The vorticity at which a superconducting disc nucleates in a non-uniform field

The linearized Ginzburg–Landau operator H = (−i∇ − A)² − 16r² acts on the continuum disc r < 1, with ∂ψ/∂r = 0 at r = 1. The field is B = 8r², plus a line of 0.5 flux quanta at the centre, where ψ vanishes, so A_φ = 0.5/r + 2r³. Which angular factor e^(imφ) has the lowest level E, and what is E?

Bounds are rounded outwards (lower ones down, upper ones up). Gaps come from the printed numbers.

The enclosed flux is Φ = 0.5 + 2r⁴ quanta, and sector m has the potential (m − Φ)²/r² − 16r². Since 0.5 ≤ Φ ≤ 2.5, any m < 0 or m > 3 has a higher potential everywhere than the nearer of those two, and can't be lowest. Put x = r² and write the radial function as r^|m − 0.5| f(x). For f > 0 obeying the boundary conditions, a sector's lowest level lies within the range of Hf/f (Barta). When its numerator and denominator are expanded in x^j(1 − x)^(n − j), with n the larger degree, Hf/f is a weighted mean of the ratios of their coefficients. Numerical solutions suggest separating the sectors at −7.6.

m = 1: Hf = −4x f″ − 6f′ − (18x − 4x³)f, with f′(1) = −(1/4)f(1).
  f = 5 + 7x − x² − 5x³ + 2x⁴, f′ = 7 − 2x − 15x² + 8x³,
  Hf/f = (−42 − 70x + 84x² − 106x³ + 118x⁴ − 40x⁵ − 20x⁶ + 8x⁷)/(5 + 7x − x² − 5x³ + 2x⁴).
The ratios are −42/5 ≈ −8.40, −364/42 ≈ −8.67, −1218/146 ≈ −8.34, −2206/270 ≈ −8.17, −2336/287 ≈ −8.14, −1414/176 ≈ −8.03, −464/58 ≈ −8.00, −68/8 ≈ −8.50, all below −7.6.

m = 0: Hf = −4x f″ − 6f′ − (14x − 4x³)f, with f′(1) = −(1/4)f(1).
  f = 4 + x − x², f′ = 1 − 2x,
  Hf/f = (−6 − 36x − 14x² + 30x³ + 4x⁴ − 4x⁵)/(4 + x − x²).
The ratios are −6/4 ≈ −1.50, −66/21 ≈ −3.14, −218/43 ≈ −5.07, −288/43 ≈ −6.70, −152/21 ≈ −7.24, −26/4 ≈ −6.50, all above −7.6.

m = 2: Hf = −4x f″ − 10f′ − (22x − 4x³)f, with f′(1) = −(3/4)f(1).
  f = 17 + 12x − 12x² − 4x³ + 3x⁴, f′ = 12 − 24x − 12x² + 12x³,
  Hf/f = (−120 − 38x − 48x² + 68x³ + 136x⁴ − 114x⁵ − 16x⁶ + 12x⁷)/(17 + 12x − 12x² − 4x³ + 3x⁴).
The ratios are −120/17 ≈ −7.06, −878/131 ≈ −6.70, −2796/417 ≈ −6.71, −4942/711 ≈ −6.95, −5032/702 ≈ −7.17, −2868/402 ≈ −7.13, −872/124 ≈ −7.03, −120/16 ≈ −7.50, all above −7.6.

m = 3: Hf = −4x f″ − 14f′ − (26x − 4x³)f, with f′(1) = −(5/4)f(1).
  f = 9 − 5x, f′ = −5,
  Hf/f = (70 − 234x + 130x² + 36x³ − 20x⁴)/(9 − 5x).
The ratios are 70/9 ≈ 7.78, 46/31 ≈ 1.48, −152/39 ≈ −3.90, −126/21 ≈ −6.00, −18/4 ≈ −4.50, all above −7.6.

So the ground state has m = 1. Polynomials fitted to flatten Hf/f about the numerical energies, checked exactly, for it and for m = 2, which lies about 1.10 higher:
degree | E ≥ | E ≤ | m = 2 level ≥ | ≤ | E's gap/splitting | seconds
3 | −8.8 | −7.6 | −7.7 | −6.4 | 1.1 | 0.01
4 | −8.239 | −8.210 | −7.19 | −7.06 | 0.026 | 0.02
6 | −8.22444 | −8.22362 | −7.1274 | −7.1248 | 7.5e-4 | 0.02
8 | −8.224048 | −8.224033 | −7.126110 | −7.126075 | 1.4e-5 | 0.02
11 | −8.224040341 | −8.224040306 | −7.126092552 | −7.126092529 | 3.2e-8 | 0.05

The candidate sectors' lowest levels are about −5.693 (m = 0), −8.224 (m = 1), −7.126 (m = 2) and −3.555 (m = 3). The commutator bound H ≥ B − 16r² would claim −8, which is false here: it omits a boundary term.

The lowest sector as B is scaled, with the flux line fixed:
factor | m | lower | upper
0.3 | 1 | −8.6812 | −8.6811
0.55 | 1 | −8.6846 | −8.6845
0.85 | 1 | −8.4427 | −8.4426
1 | 1 | −8.2241 | −8.2240
1.1 | 1 | −8.0434 | −8.0433
So E is lower at factor 0.55 than at 0.3, although the field is stronger.